A gap by homotopy, when a simple bound is too crude: 6 electrons in 6 orbitals of borinic acid with the three bonds at B in one plane

Borinic acid (BH₃O, SMILES BO), with the three bonds at B in one plane. Bond lengths in Å: B–O 1.33; B–H3 1.17. We keep 6 electrons in 6 localized RHF/6-31G* orbitals, and freeze the other 10. Filled in the mean field: 1 = σ(B–O), 2 = σ(B–H3), 3 = p(O). Empty: 4 = p(B), 5 = σ*(B–H3), 6 = σ*(B–O).
H = Σ h_pq E_pq + ½ Σ (pq|rs) (E_pq E_rs − δ_qr E_ps), where E_pq = a†_p↑ a_q↑ + a†_p↓ a_q↓. It is defined by these rounded integrals, in millihartree, with h_pq = h_qp and (pq|rs) = (qp|rs) = (rs|pq). Any others are small, and are set to zero.
h11 = −3908, h22 = −2449, h33 = −3047, h44 = −2182, h55 = −1693, h66 = −2222, h12 = −89, h15 = −2, h16 = 319, h25 = −169, h26 = −122, h34 = 215, h56 = −84
(11|11) = 893, (11|22) = 342, (11|33) = 672, (11|44) = 454, (11|55) = 379, (11|66) = 647, (22|22) = 645, (22|33) = 280, (22|44) = 400, (22|55) = 594, (22|66) = 377, (33|33) = 689, (33|44) = 399, (33|55) = 306, (33|66) = 513, (44|44) = 471, (44|55) = 415, (44|66) = 447, (55|55) = 594, (55|66) = 404, (66|66) = 550
(12|12) = 5, (13|13) = 86, (14|14) = 15, (15|15) = 10, (16|16) = 137, (23|23) = 3, (24|24) = 32, (25|25) = 138, (26|26) = 22, (34|34) = 73, (35|35) = 4, (36|36) = 26, (45|45) = 28, (46|46) = 37, (56|56) = 27
(11|12) = 1, (11|15) = −11, (11|16) = −147, (11|25) = 69, (11|26) = 39, (11|34) = −84, (11|56) = 22, (22|12) = 6, (22|15) = 20, (22|16) = 44, (22|25) = −49, (22|26) = −6, (22|34) = 41, (22|56) = 26, (33|12) = −1, (33|15) = −10, (33|16) = −135, (33|25) = 45, (33|26) = 30, (33|34) = −129, (33|56) = 16, (44|12) = 5, (44|15) = 1, (44|16) = 19, (44|25) = 72, (44|26) = 9, (44|34) = 23, (44|56) = 3, (55|12) = 4, (55|15) = 14, (55|16) = 44, (55|25) = −46, (55|26) = −6, (55|34) = 38, (55|56) = 18, (66|12) = 3, (66|15) = −6, (66|16) = −54, (66|25) = 70, (66|26) = 21, (66|34) = −29, (66|56) = 8
(12|15) = 5, (12|16) = 8, (12|25) = 6, (12|26) = 8, (12|34) = 4, (12|56) = 9, (13|14) = −8, (13|23) = 3, (13|24) = 12, (13|35) = 1, (13|36) = −19, (13|45) = 11, (13|46) = 38, (14|23) = 3, (14|24) = 7, (14|35) = 3, (14|36) = 18, (14|45) = 7, (14|46) = 10, (15|16) = 9, (15|25) = −3, (15|26) = 7, (15|34) = 6, (15|56) = 12, (16|25) = 14, (16|26) = −6, (16|34) = 76, (16|56) = −8, (23|24) = 9, (23|35) = 2, (23|36) = 4, (23|45) = 8, (23|46) = 5, (24|35) = 8, (24|36) = 7, (24|45) = 27, (24|46) = 16, (25|26) = 10, (25|34) = 11, (25|56) = −11, (26|34) = −5, (26|56) = 17, (34|56) = −4, (35|36) = 3, (35|45) = 8, (35|46) = 4, (36|45) = 6, (36|46) = 6, (45|46) = 15

The aim is a proved window on the lowest singlet level of one symmetry, starting from an operator below H whose levels can be written down. The exact low levels and their states were computed first, by diagonalization. No proof relies on them, but they were used to pose the problem, and help to choose the symmetry, where to start, which bounds to try or keep and when to stop. A ket such as |22ud00⟩ is the normalized, spin-adapted configuration with those occupations n1, n2, …, where u and d are single electrons that raise and lower the running spin by ½ (Condon–Shortley phases, creators in orbital order). Numbers are shown rounded, so 0.00 need not be exactly zero, and bounds are rounded outwards. Any number whose inputs aren't all shown comes from unrounded values, and a list of the lowest or largest may stop within a tie.

Setting up
Every term of H conserves the parity of n3 + n4. E₁ ≤ E₂ ≤ … are the levels of H on the 95 singlet configurations of 6 electrons with n3 + n4 even.
Measure energies from ⟨222000|H|222000⟩ = 2h11 + 2h22 + 2h33 + (11|11) + (22|22) + (33|33) + 4(11|22) + 4(11|33) + 4(22|33) − 2(12|12) − 2(13|13) − 2(23|23) = −2·3908 − 2·2449 − 2·3047 + 893 + 645 + 689 + 4·342 + 4·672 + 4·280 − 2·5 − 2·86 − 2·3 = −11593. The mean field of |222000⟩, F_pq = h_pq + Σ_r n_r [(pq|rr) − ½(pr|rq)], has F11 = −1078, F22 = −568, F33 = −543, F44 = 204, F55 = 713, F66 = 667, F12 = −87 and F56 = 22, with the rest at most 3 in size.
The lowest diagonal energies:
  |222000⟩ at 0
  ⟨22ud00|H|22ud00⟩ = F44 − F33 − (33|44) + 2(34|34) = 204 + 543 − 399 + 2·73 = 494 (p(O) → p(B))
  ⟨2u200d|H|2u200d⟩ = F66 − F22 − (22|66) + 2(26|26) = 667 + 568 − 377 + 2·22 = 902 (σ(B–H3) → σ*(B–O))
  ⟨2u20d0|H|2u20d0⟩ = F55 − F22 − (22|55) + 2(25|25) = 713 + 568 − 594 + 2·138 = 963 (σ(B–H3) → σ*(B–H3))

A trial state for E₁
Let ψ be the normalized lowest state in a trial space of selected configurations, with the mean μ (an upper bound), the residual r = (H − μ)ψ and the variance σ² = |r|². Select |222000⟩. Then μ = 0.0 and σ² = 66700. Adding a configuration f, with residual r and Δ = H_ff − μ, should lower μ by the second-order gain √(Δ²/4 + r²) − Δ/2 ≈ r²/Δ. Each addition cancels its share of σ², but brings new residuals.
Candidates to add:
  |220200⟩: r = 73, Δ = 1204, gain 4.4, share 8%
  |220002⟩: r = 26, Δ = 1659, gain 0.41, share 1%
  |202200⟩: r = 32, Δ = 1124, gain 0.91, share 2%
  |202020⟩ (σ(B–H3)² → σ*(B–H3)²): r = 138, Δ = 1701, gain 11, share 29%
  |u2ud0d⟩ (σ(B–O) p(O) → p(B) σ*(B–O)): r = 100, Δ = 1851.5, gain 5.4, share 15%
  |u2du0d⟩: r = −94, Δ = 1846.5, gain 4.8, share 13%
  |022002⟩ (σ(B–O)² → σ*(B–O)²): r = 137, Δ = 2619, gain 7.1, share 28%
Add all but |220002⟩ and |202200⟩, the best five of these for μ. Then μ = −30.4 and σ² = 8540. If the first level is E and the second is at least β > μ, then ⟨(H − E)(H − β)⟩ ≥ 0 gives Temple's bound E ≥ μ − σ²/(β − μ), whose last term is the loss.

Dropping every square
For any occupations ν, put ρ_pp = n_p − ν_p and, for p < q, ρ_pq = E_pq + E_qp. With a and b running over these pairs, H = c + Σ u_a ρ_a + W, where W = ½ Σ (a|b) ρ_a ρ_b and u_pq = h_pq + Σ_r [ν_r (pq|rr) − ½(pr|rq)]. Any part of W with a positive definite matrix is a sum of squares and can be dropped, as in Onsager's argument.
Take ν from |222000⟩, so that u_pq = F_pq + ½ Σ_r (ν_r − 1)(pr|rq):
  u11 = −1078 + ½(893 + 5 + 86 − 15 − 10 − 137) = −667
  u22 = −568 + ½(5 + 645 + 3 − 32 − 138 − 22) = −337.5
  u33 = −543 + ½(86 + 3 + 689 − 73 − 4 − 26) = −205.5
  u44 = 204 + ½(15 + 32 + 73 − 471 − 28 − 37) = −4
  u55 = 713 + ½(10 + 138 + 4 − 28 − 594 − 27) = 464.5
  u66 = 667 + ½(137 + 22 + 26 − 37 − 27 − 550) = 452.5
  u16 = 1 + ½(−147 + 8 − 19 − 10 − 12 + 54) = −62
  u34 = −1 + ½(−8 + 9 − 129 − 23 − 8 − 6) = −83.5
  u12 = −81, u15 = −8.5, u25 = −17, u26 = −12, u56 = 12.5
There W has the mean ½ Σ (pq|pq)⟨ρ_pq²⟩ = 15 + 10 + 137 + 32 + 138 + 22 + 73 + 4 + 26 = 457, so c = −457. The matrix (a|b) is positive definite, by an exact check, so W ≥ 0. That leaves the one-electron operator 1963 + Σ u_pq E_pq. Rotating the orbitals within each symmetry to diagonalize u turns its diagonal into −689.4, −318.9, −235.6, 26.1, 474.3 and 446.6. The lowest fillings in this sector:
  222000, one singlet: 1963 − 2·689.44 − 2·318.95 − 2·235.6 = −525.0
  221100, one singlet: −525.0 + 235.6 + 26.1 = −263.3
  220200, one singlet: −525.0 + 2·235.6 + 2·26.1 = −1.6
  202200, one singlet: −525.0 + 2·318.95 + 2·26.1 = 165.1
  212001, one singlet: −524.97 + 318.95 + 446.6 = 240.6
  212010, one singlet: −525.0 + 318.95 + 474.3 = 268.25
  211101, two singlets: −524.97 + 318.95 + 235.6 + 26.1 + 446.6 = 502.3
  211110, two singlets: −524.97 + 318.95 + 235.6 + 26.1 + 474.3 = 530.0
So E₁ ≥ −525, E₂ ≥ −264, E₆ ≥ 268 and E₇ ≥ 502. With β = −264, which isn't above μ, there's no bound yet.

Putting the squares back gradually
Call that one-electron operator B. As V = H − B ≥ 0, every level of H(s) = B + sV rises with s. So start from a level of B that is high enough, and raise s, so that the level below rises towards it. A lower bound on that level there holds for all larger s, which leaves one level fewer to follow (Goerisch's and Plum's homotopy).
The eigenvalues θ₁ ≤ θ₂ ≤ … of H in a trial space of selected configurations (Ritz values) bound the levels from above. Their unit vectors φ_k, with the largest coefficient positive, have residuals r_k = (H − θ_k)φ_k outside that space. Lehmann's bound is Temple's for m states at once. If level m + 1 is at least β > θ_m, then levels 1 to m are at least the eigenvalues, in order, of the matrix L_kl = θ_k δ_kl − r_k·r_l/√((β − θ_k)(β − θ_l)). For every s, select the 64 configurations with at most three electrons moved from |222000⟩. Each bound is L's top eigenvalue. At each stage, scan all the remaining s up to 1, in steps of 0.02, and take the one with the highest bound plus 15s, which favours long steps. The rows show that s, up to two others near it and the one nearest the estimate. The homotopy was run from each of B's levels 3 to 8, in each of three trial spaces. The run below was picked, among those of at most four stages that raise s at least twice, for a wide gap at a low cost. A run with more stages reached β = 382 (computed).
At s = 0, θ₆ = 268 belongs to 0.70|2u20d0⟩ + 0.50|2u200d⟩ + …, in which ⟨V⟩ = 803. So it should reach β = 502 near s = 234/803 = 0.29. From the scan:
  s = 0.24: θ₆ = 449.3, L66 = 449.3 − 213.4/52.7 = 445.25, level 6 ≥ 445
  s = 0.3: θ₆ = 491.3, L66 = 491.3 − 248/10.7 = 468.1, level 6 ≥ 468
  s = 0.34: θ₆ = 518.9, too far
Take s = 0.3, so E₆ ≥ 468.
At s = 0.3, θ₅ = 439 belongs to 0.86|2u200d⟩ + 0.28|2uud0d⟩ + …, in which ⟨V⟩ = 619. So it should reach β = 468 near s = 0.3 + 29/619 = 0.35. From the scan:
  s = 0.3: θ₅ = 438.7, L55 = 438.7 − 212/29.3 = 431.5, the other entries lift the top eigenvalue to 432.8, level 5 ≥ 432
  s = 0.32: θ₅ = 451.4, L55 = 451.4 − 389/16.6 = 428.0, the other entries lift the top eigenvalue to 440.2, level 5 ≥ 440
  s = 0.34: θ₅ = 465.3, L55 = 465.3076 − 959.2/2.6924 = 109.05, the other entries lift the top eigenvalue to 431.5, level 5 ≥ 431
Take s = 0.32, so E₅ ≥ 440. There θ₄ = 444.0 leaves no room for another step, but the same matrix gives E₄ ≥ 379.
At s = 0.32, θ₃ = 341 belongs to 0.99|220200⟩ + 0.06|2u020d⟩ + …, in which ⟨V⟩ = 1150. So it should reach β = 379 near s = 0.32 + 38/1150 = 0.35. From the scan:
  s = 0.32: θ₃ = 340.6, L33 = 340.6 − 3310/38.4 = 254.4, level 3 ≥ 254
  s = 0.36: θ₃ = 386.7, too far
Take s = 0.32, so E₃ ≥ 254.
At s = 0.32, θ₂ = −3 belongs to 0.97|22ud00⟩ − 0.24|222000⟩ + …, in which ⟨V⟩ = 681. So it should reach β = 254 near s = 0.32 + 257/681 = 0.70. From the scan:
  s = 0.64: θ₂ = 193.4, L22 = 193.4 − 1240/60.6 = 172.9, level 2 ≥ 172
  s = 0.66: θ₂ = 204.7, L22 = 204.7 − 1420/49.3 = 175.9, level 2 ≥ 175
  s = 0.68: θ₂ = 215.9, L22 = 215.9 − 1604/38.1 = 173.8, level 2 ≥ 173
  s = 0.7: θ₂ = 227.1, L22 = 227.1 − 1803/26.9 = 160.1, level 2 ≥ 160
Take s = 0.66, so E₂ ≥ 175.

Closing the window on E₁
With β = 175, E₁ ≥ −30.4 − 8540/205 = −73. From here, aim for a window of at most 5 on E₁.

Improving the trial state for E₁
The largest |r| are 38 on |u2020d⟩, 29 on |202200⟩ and 26 on |02ud02⟩. Totals above each cut:
  above 30: one configuration, gain 0.51, share 17%
  above 20: seven configurations, gain 3.7, share 60%
  above 10: 20 configurations, gain 4.9, share 95%
  above 3: 29 configurations, gain 5.1, share 99.3%
This step's goal is to bring the window on E₁ below 4.6. Of the cuts on |r| that were tried (30, 20 and 10), take the highest that meets the goal. Add all above 10, and then any whose new residuals are above it, which takes the trial space from six to 27 configurations. Then μ = −35.42 and σ² = 636. So E₁ ≥ −35.42 − 636/210 = −38.45.

Result
So E₁ lies in [−38.45, −35.42], a window of 3.03. Diagonalization gives E₁ = −35.699 and E₂ = 385 (computed).

A second case: 6 electrons in 6 orbitals of borinic acid with the three bonds at B each 8° out of plane

Borinic acid (BH₃O, SMILES BO), with the three bonds at B each 8° out of plane. Bond lengths in Å: B–O 1.33; B–H3 1.17. We keep 6 electrons in 6 delocalized RHF/6-31G* orbitals, named by their main parts, and freeze the other 10. Filled in the mean field: 1 = σ(B–O), 2 = σ(B–H3) + p(O), 3 = σ(B–H3) − p(O). Empty: 4 = p(B), 5 = σ*(B–H3) − σ*(B–O), 6 = σ*(B–H3) + σ*(B–O).
Now H has these integrals:
h11 = −3899, h22 = −2626, h33 = −2883, h44 = −2184, h55 = −2041, h66 = −1873, h12 = 121, h13 = 93, h14 = −33, h15 = −275, h16 = 107, h23 = 264, h24 = 113, h25 = 71, h26 = −185, h34 = −184, h35 = 35, h36 = −131, h45 = −43, h46 = −10, h56 = 258
(11|11) = 865, (11|22) = 446, (11|33) = 582, (11|44) = 454, (11|55) = 564, (11|66) = 464, (22|22) = 505, (22|33) = 431, (22|44) = 398, (22|55) = 421, (22|66) = 510, (33|33) = 531, (33|44) = 400, (33|55) = 442, (33|66) = 416, (44|44) = 474, (44|55) = 437, (44|66) = 423, (55|55) = 501, (55|66) = 438, (66|66) = 571
(12|12) = 44, (13|13) = 69, (14|14) = 18, (15|15) = 95, (16|16) = 48, (23|23) = 142, (24|24) = 40, (25|25) = 39, (26|26) = 88, (34|34) = 63, (35|35) = 26, (36|36) = 39, (45|45) = 25, (46|46) = 42, (56|56) = 60
(11|12) = −68, (11|13) = −47, (11|14) = 12, (11|15) = 117, (11|16) = −57, (11|23) = −130, (11|24) = −45, (11|25) = −21, (11|26) = 73, (11|34) = 66, (11|35) = −14, (11|36) = 51, (11|45) = 20, (11|46) = 6, (11|56) = −118, (22|12) = 14, (22|13) = 15, (22|14) = 9, (22|15) = 10, (22|16) = 2, (22|23) = 59, (22|24) = 7, (22|25) = −18, (22|26) = −15, (22|34) = 14, (22|35) = −3, (22|36) = −14, (22|45) = −3, (22|46) = −5, (22|56) = 26, (33|12) = −23, (33|13) = −29, (33|14) = 3, (33|15) = 76, (33|16) = −39, (33|23) = −88, (33|24) = −47, (33|25) = −16, (33|26) = 23, (33|34) = 70, (33|35) = −13, (33|36) = 29, (33|45) = 5, (33|46) = −1, (33|56) = −50, (44|12) = −6, (44|13) = 2, (44|14) = −7, (44|15) = −12, (44|16) = 20, (44|23) = 2, (44|25) = 24, (44|26) = 55, (44|34) = −27, (44|35) = 13, (44|36) = 34, (44|45) = 7, (44|46) = −5, (44|56) = −14, (55|12) = −26, (55|13) = −17, (55|14) = 3, (55|15) = 22, (55|16) = −14, (55|23) = −20, (55|24) = −9, (55|25) = 18, (55|26) = 43, (55|34) = 7, (55|35) = 11, (55|36) = 27, (55|45) = 7, (55|46) = 3, (55|56) = −26, (66|12) = 29, (66|13) = 6, (66|14) = 4, (66|15) = −9, (66|16) = 22, (66|23) = 84, (66|24) = 21, (66|25) = −23, (66|26) = −17, (66|34) = −10, (66|35) = −11, (66|36) = −15, (66|45) = −9, (66|46) = −5, (66|56) = 28
(12|13) = −25, (12|14) = −5, (12|15) = −25, (12|16) = 21, (12|23) = 46, (12|24) = 19, (12|25) = 2, (12|26) = −12, (12|34) = −13, (12|35) = −8, (12|36) = −5, (12|45) = −20, (12|46) = 11, (12|56) = 22, (13|14) = 3, (13|15) = −17, (13|16) = 13, (13|23) = 20, (13|24) = −3, (13|25) = −7, (13|26) = −4, (13|34) = −16, (13|35) = 13, (13|36) = −11, (13|45) = 21, (13|46) = −26, (13|56) = 17, (14|15) = 8, (14|16) = −3, (14|23) = −7, (14|24) = 5, (14|25) = −11, (14|26) = 5, (14|34) = 11, (14|35) = 11, (14|36) = −11, (14|45) = −6, (14|46) = 15, (14|56) = −3, (15|16) = −56, (15|23) = −61, (15|24) = −33, (15|25) = −21, (15|26) = 3, (15|34) = 52, (15|35) = −11, (15|36) = 10, (15|45) = 4, (15|56) = −38, (16|23) = 37, (16|24) = 20, (16|25) = 12, (16|26) = 18, (16|34) = −35, (16|35) = 9, (16|36) = 4, (16|45) = −4, (16|46) = 1, (16|56) = 14, (23|24) = 41, (23|25) = 6, (23|26) = −40, (23|34) = −60, (23|35) = 3, (23|36) = −30, (23|45) = −16, (23|46) = −13, (23|56) = 71, (24|25) = 3, (24|26) = −4, (24|34) = −18, (24|35) = 1, (24|36) = −14, (24|45) = −4, (24|46) = 21, (24|56) = 19, (25|26) = 28, (25|34) = −20, (25|35) = 12, (25|36) = 22, (25|46) = 2, (25|56) = 5, (26|34) = −7, (26|35) = 23, (26|36) = 45, (26|45) = 5, (26|46) = 15, (26|56) = −40, (34|35) = −10, (34|36) = −2, (34|45) = 3, (34|46) = 16, (34|56) = −23, (35|36) = 1, (35|45) = −2, (35|46) = 4, (35|56) = 4, (36|45) = 5, (36|46) = −4, (36|56) = −27, (45|46) = −10, (45|56) = −7, (46|56) = −7

The aim is a proved window on the lowest singlet level, starting from an operator below H whose levels can be written down. Again the exact levels and states were used to pose the problem, and help to choose where to start, which bounds to try or keep and when to stop.

Setting up
E₁ ≤ E₂ ≤ … are the levels of H on the 175 singlet configurations of 6 electrons.
Measure energies from ⟨222000|H|222000⟩ = 2h11 + 2h22 + 2h33 + (11|11) + (22|22) + (33|33) + 4(11|22) + 4(11|33) + 4(22|33) − 2(12|12) − 2(13|13) − 2(23|23) = −2·3899 − 2·2626 − 2·2883 + 865 + 505 + 531 + 4·446 + 4·582 + 4·431 − 2·44 − 2·69 − 2·142 = −11589. The mean field of |222000⟩ has F11 = −1091, F22 = −553, F33 = −537, F44 = 199, F55 = 653 and F66 = 732, with the rest at most 2 in size.
The lowest diagonal energies:
  |222000⟩ at 0
  ⟨2u2d00|H|2u2d00⟩ = F44 − F22 − (22|44) + 2(24|24) = 199 + 553 − 398 + 2·40 = 434
  ⟨22ud00|H|22ud00⟩ = F44 − F33 − (33|44) + 2(34|34) = 199 + 537 − 400 + 2·63 = 462
  ⟨22u0d0|H|22u0d0⟩ = F55 − F33 − (33|55) + 2(35|35) = 653 + 537 − 442 + 2·26 = 800

A trial state for E₁
Select |222000⟩. Then μ = 0.0 and σ² = 66700.
Candidates to add:
  |220200⟩: r = 63, Δ = 1003, gain 3.9, share 6%
  |2ud002⟩: r = −64, Δ = 1973, gain 2.1, share 6%
  |202002⟩: r = 88, Δ = 1782, gain 4.3, share 12%
  |u2udd0⟩: r = 71, Δ = 1848, gain 2.7, share 8%
  |u2dud0⟩: r = −63, Δ = 1834, gain 2.2, share 6%
  |022020⟩: r = 95, Δ = 2788, gain 3.2, share 14%
  |0220ud⟩: r = −79, Δ = 3017, gain 2.1, share 9%
Add all but |u2udd0⟩ and |u2dud0⟩, the best five of these for μ. Then μ = −16.2 and σ² = 33700. Choosing by gain gives μ = −15.4, σ² = 37700. Choosing by share gives μ = −14.7, σ² = 34200.

Dropping every square
Take ν from |222000⟩, so that u_pq = F_pq + ½ Σ_r (ν_r − 1)(pr|rq):
  u11 = −1091 + ½(865 + 44 + 69 − 18 − 95 − 48) = −682.5
  u22 = −553 + ½(44 + 505 + 142 − 40 − 39 − 88) = −291
  u33 = −537 + ½(69 + 142 + 531 − 63 − 26 − 39) = −230
  u44 = 199 + ½(18 + 40 + 63 − 474 − 25 − 42) = −11
  u55 = 653 + ½(95 + 39 + 26 − 25 − 501 − 60) = 440
  u66 = 732 + ½(48 + 88 + 39 − 42 − 60 − 571) = 483
  u15 = −1 + ½(117 + 2 + 13 + 6 − 22 − 14) = 50
  u16 = −1 + ½(−57 − 12 − 11 − 15 + 38 − 22) = −40.5
  u23 = 0 + ½(−25 + 59 − 88 + 18 − 12 − 45) = −46.5
  u24 = 1 + ½(−5 + 7 − 60 − 15) = −35.5
  u34 = 2 + ½(3 + 41 + 70 + 27 + 2 + 4) = 75.5
  u12 = −17, u13 = −16, u14 = 8.5, u25 = −6, u26 = −15.5, u35 = −6.5, u36 = −2.5, u45 = −3, u46 = 3, u56 = −8.5
There W has the mean ½ Σ (pq|pq)⟨ρ_pq²⟩ = 18 + 95 + 48 + 40 + 39 + 88 + 63 + 26 + 39 = 456, so c = −456. The rounded matrix (a|b) is positive definite, by an exact check, once 1.5 is added to each (pq|pq) with p < q. As ρ_pq² ≤ 4, this shows that W ≥ −½·1.5·4·15 = −45. That leaves the one-electron operator 1906 + Σ u_pq E_pq. Rotating the orbitals to diagonalize u turns its diagonal into −687.7, −315.2, −235.6, 19.9, 440.1 and 487.0. The lowest fillings in this sector:
  222000, one singlet: 1906 − 2·687.7 − 2·315.15 − 2·235.6 = −570.9
  221100, one singlet: −570.9 + 235.6 + 19.9 = −315.4
  212100, one singlet: −570.94 + 315.15 + 19.9 = −235.9
  220200, one singlet: −570.9 + 2·235.6 + 2·19.9 = −59.9
  211200, one singlet: −570.9 + 315.15 + 235.6 + 2·19.9 = 19.65
  202200, one singlet: −570.9 + 2·315.15 + 2·19.9 = 99.2
  221010, one singlet: −570.94 + 235.6 + 440.06 = 104.7
So E₁ ≥ −571, E₂ ≥ −316, E₅ ≥ 19 and E₆ ≥ 99. With β = −316, which isn't above μ, there's no bound yet.

Putting the squares back gradually
For every s, select the 165 configurations with at most four electrons moved from |222000⟩. The homotopy was run from each of B's levels 3 to 8, in each of three trial spaces. The run below was picked, among those of at most four stages that raise s at least twice, for a wide gap at a low cost.
At s = 0, θ₅ = 20 belongs to 0.56|202200⟩ − 0.56|220200⟩ + …, in which ⟨V⟩ = 751. So it should reach β = 99 near s = 79/751 = 0.11. From the scan:
  s = 0.08: θ₅ = 79.3, L55 = 79.3 − 0.0488/19.7 = 79.3, level 5 ≥ 79
  s = 0.1: θ₅ = 94.1, L55 = 94.1 − 0.0523/4.90 = 94.1, level 5 ≥ 94
  s = 0.14: θ₅ = 123.7, too far
Take s = 0.1, so E₅ ≥ 94.
At s = 0.1, θ₄ = 43 belongs to 0.75|220200⟩ + 0.54|2ud200⟩ + …, in which ⟨V⟩ = 1071. So it should reach β = 94 near s = 0.1 + 51/1071 = 0.15. From the scan:
  s = 0.1: θ₄ = 42.9, L44 = 42.9 − 0.930/51.1 = 42.9, level 4 ≥ 42
  s = 0.14: θ₄ = 86.3, L44 = 86.31 − 0.856/7.69 = 86.2, level 4 ≥ 86
  s = 0.16: θ₄ = 108.2, too far
Take s = 0.14, so E₄ ≥ 86.
At s = 0.14, θ₃ = −140 belongs to 0.86|2u2d00⟩ + 0.41|22ud00⟩ + …, in which ⟨V⟩ = 664. So it should reach β = 86 near s = 0.14 + 226/664 = 0.48. From the scan:
  s = 0.46: θ₃ = 62.6, L33 = 62.6 − 9.31/23.4 = 62.2, level 3 ≥ 62
  s = 0.48: θ₃ = 74.9, L33 = 74.9 − 12.2/11.1 = 73.8, level 3 ≥ 73
  s = 0.5: θ₃ = 87.3, too far
Take s = 0.48, so E₃ ≥ 73.
At s = 0.48, θ₂ = 66 belongs to 0.96|22ud00⟩ + 0.16|2u2d00⟩ + …, in which ⟨V⟩ = 629. So it should reach β = 73 near s = 0.48 + 7/629 = 0.49. From the scan:
  s = 0.48: θ₂ = 66.4, L22 = 66.45 − 19.4/6.55 = 63.5, level 2 ≥ 63
  s = 0.5: θ₂ = 78.9, too far
  s = 0.52: θ₂ = 91.2, too far
Take s = 0.48, so E₂ ≥ 63.

Closing the window on E₁
With β = 63, E₁ ≥ −16.2 − 33700/79.2 = −442. From here, aim for a window of at most 5 on E₁.

Improving the trial state for E₁
The largest |r| are 62 on |u2dud0⟩, 61 on |u2udd0⟩ and 53 on |022002⟩. Totals above each cut:
  above 20: 19 configurations, gain 16, share 87%
  above 10: 33 configurations, gain 18, share 97%
  above 5: 46 configurations, gain 18, share 99%
  above 3: 63 configurations, gain 18, share 99.7%
This step's goal is to bring the window on E₁ below 4.6. Of the cuts on |r| that were tried (50, 30, 20, 10 and 5), take the highest that meets the goal. Add all above 5, and then any whose new residuals are above it, which takes the trial space from six to 78 configurations. Then μ = −35.9 and σ² = 405. So E₁ ≥ −35.9 − 405/98.9 = −40.0.

Result
So E₁ lies in [−40, −35.9], a window of 4.1. Diagonalization gives E₁ = −36.05 and E₂ = 360 (computed).